Ground-state bootstrap of three planar rotors with antiferromagnetic coupling

The angles φⱼ have period 2π, and nⱼ = −i ∂/∂φⱼ has no cut-off. H = 0.5n₁² + 2n₂² + n₃² + V, with
  V = cos(φ₁ − φ₃) + cos(φ₁ − φ₂) + 2 cos 2φ₂ + cos(φ₂ − φ₃).
Bound the ground energy E₀ on both sides.

Bounds are rounded outwards (lower ones down, upper ones up). Gaps and growth factors come from the printed numbers.

The ground state is invariant under (φ₁, φ₂, φ₃) → (−φ₁, −φ₂, −φ₃) and (φ₁, φ₂, φ₃) → (φ₁ + π, φ₂ + π, φ₃ + π). For an angle θ, write i[H, θ] = 2κm with [θ, m] = i, and V′ = i[m, V]. The stationarity of m sin tθ is the recursion 2κt⟨m cos tθ m⟩ = ⟨V′ sin tθ⟩ − ½κt³⟨cos tθ⟩. For instance, at t = 1:
  θ = φ₁ − φ₃: κ = 1.5, m = (n₁ − 2n₃)/3, V′ = (−3 sin(φ₁ − φ₃) − sin(φ₁ − φ₂) − 2 sin(φ₂ − φ₃))/3
    ⟨m cos θ m⟩ = (−6 − 9⟨cos(φ₁ − φ₃)⟩ − 4⟨cos(φ₁ − φ₂)⟩ − 2⟨cos(φ₂ − φ₃)⟩ + 6⟨cos(2φ₁ − 2φ₃)⟩ + 2⟨cos(2φ₁ − φ₂ − φ₃)⟩ + 4⟨cos(φ₁ + φ₂ − 2φ₃)⟩)/36
  θ = φ₁ − φ₂: κ = 2.5, m = 0.2n₁ − 0.8n₂, V′ = −0.2 sin(φ₁ − φ₃) − sin(φ₁ − φ₂) + 3.2 sin 2φ₂ + 0.8 sin(φ₂ − φ₃)
    ⟨m cos θ m⟩ = −0.1 − 0.32⟨cos(φ₁ + φ₂)⟩ − 0.08⟨cos(φ₁ − φ₃)⟩ − 0.25⟨cos(φ₁ − φ₂)⟩ − 0.02⟨cos(φ₂ − φ₃)⟩ + 0.02⟨cos(2φ₁ − φ₂ − φ₃)⟩ + 0.1⟨cos(2φ₁ − 2φ₂)⟩ + 0.08⟨cos(φ₁ − 2φ₂ + φ₃)⟩ + 0.32⟨cos(φ₁ − 3φ₂)⟩

For a real periodic F, H is the local energy ε = (H exp F)/exp F plus a positive form in the operators ∂ⱼ − ∂ⱼF. Take
  F = −0.29 cos(φ₁ − φ₃) − 0.22 cos(φ₁ − φ₂) − 0.19 cos 2φ₂ − 0.2 cos(φ₂ − φ₃)
  ∂₁F = 0.29 sin(φ₁ − φ₃) + 0.22 sin(φ₁ − φ₂)
  ∂₂F = −0.22 sin(φ₁ − φ₂) + 0.38 sin 2φ₂ + 0.2 sin(φ₂ − φ₃)
  ∂₃F = −0.29 sin(φ₁ − φ₃) − 0.2 sin(φ₂ − φ₃)
  ε = −0.327975 − 0.1672 cos(φ₁ + φ₂) + 0.477 cos(φ₁ − φ₃) + 0.392 cos(φ₁ − φ₂) + 0.48 cos 2φ₂ − 0.152 cos(φ₂ + φ₃) + 0.3681 cos(φ₂ − φ₃) + 0.063075 cos(2φ₁ − 2φ₃) + 0.0319 cos(2φ₁ − φ₂ − φ₃) + 0.0605 cos(2φ₁ − 2φ₂) + 0.058 cos(φ₁ + φ₂ − 2φ₃) + 0.088 cos(φ₁ − 2φ₂ + φ₃) + 0.1672 cos(φ₁ − 3φ₂) + 0.1444 cos 4φ₂ + 0.152 cos(3φ₂ − φ₃) + 0.06 cos(2φ₂ − 2φ₃)
A sum of squares proves ε ≥ −1.35, so E₀ ≥ −1.35.

At level L, an operator O combines products of up to L of V's exponentials, and of up to L − 1 with one nⱼ. Every state has ⟨O†O⟩ ≥ 0, and the ground state is stationary and has ⟨O†[H, O]⟩ ≥ 0 too. The least and greatest ⟨H⟩ that they allow bound E₀, by exactly checked semidefinite duals. The gap is from the lower bound to the best trial energy, relative to the energy gained from V, −E₀ ≈ 0.702.

L | operators | lower, from ⟨O†O⟩ alone | lower | upper | gap | seconds
1 | 12 | −1.190 | −0.898 | none | 0.28 | 0.1
2 | 62 | −0.725 | −0.7071 | 11.457 | 0.0067 | 5

Trial states give E₀ ≤ −0.315 (a product state) and E₀ ≤ −0.7024 (all |nⱼ| ≤ 9). With constraints left out at level 2:

restriction | lower | distance from the best trial energy grows by
no exponential multiplies an nⱼ | −0.738 | ×7.6
only multiples of one term's angle | −0.721 | ×4.0
⟨O†[H, O]⟩ ≥ 0 only at level 1, stationarity kept | −0.716 | ×2.9
no product of two exponentials | −0.734 | ×6.7
no new operator uses φ₁ − φ₂ | −0.725 | ×4.8

The constraints bound other means too. The last two columns are uncertified.

mean of | certified at level 2, with ⟨H⟩ ≤ the trial energy | an optimum of ⟨O†O⟩ ≥ 0 at level 1 | product state
cos(φ₁ − φ₂) | [−0.259, −0.194] | −0.38 | −0.24
cos(φ₁ − φ₃) | [−0.384, −0.310] | −0.34 | −0.20
cos(φ₂ − φ₃) | [−0.183, −0.130] | −0.27 | 0.10
cos 2φ₂ | [−0.274, −0.242] | −0.41 | −0.26
n₁² | [0.113, 0.151] | 0.17 | 0.30
n₁n₂ | [−0.039, −0.022] | −0.020 | 0 within 10⁻⁴
n₃² | [0.094, 0.125] | 0.11 | 0.044

Second-order perturbation theory gives −0.950, which is provably too low.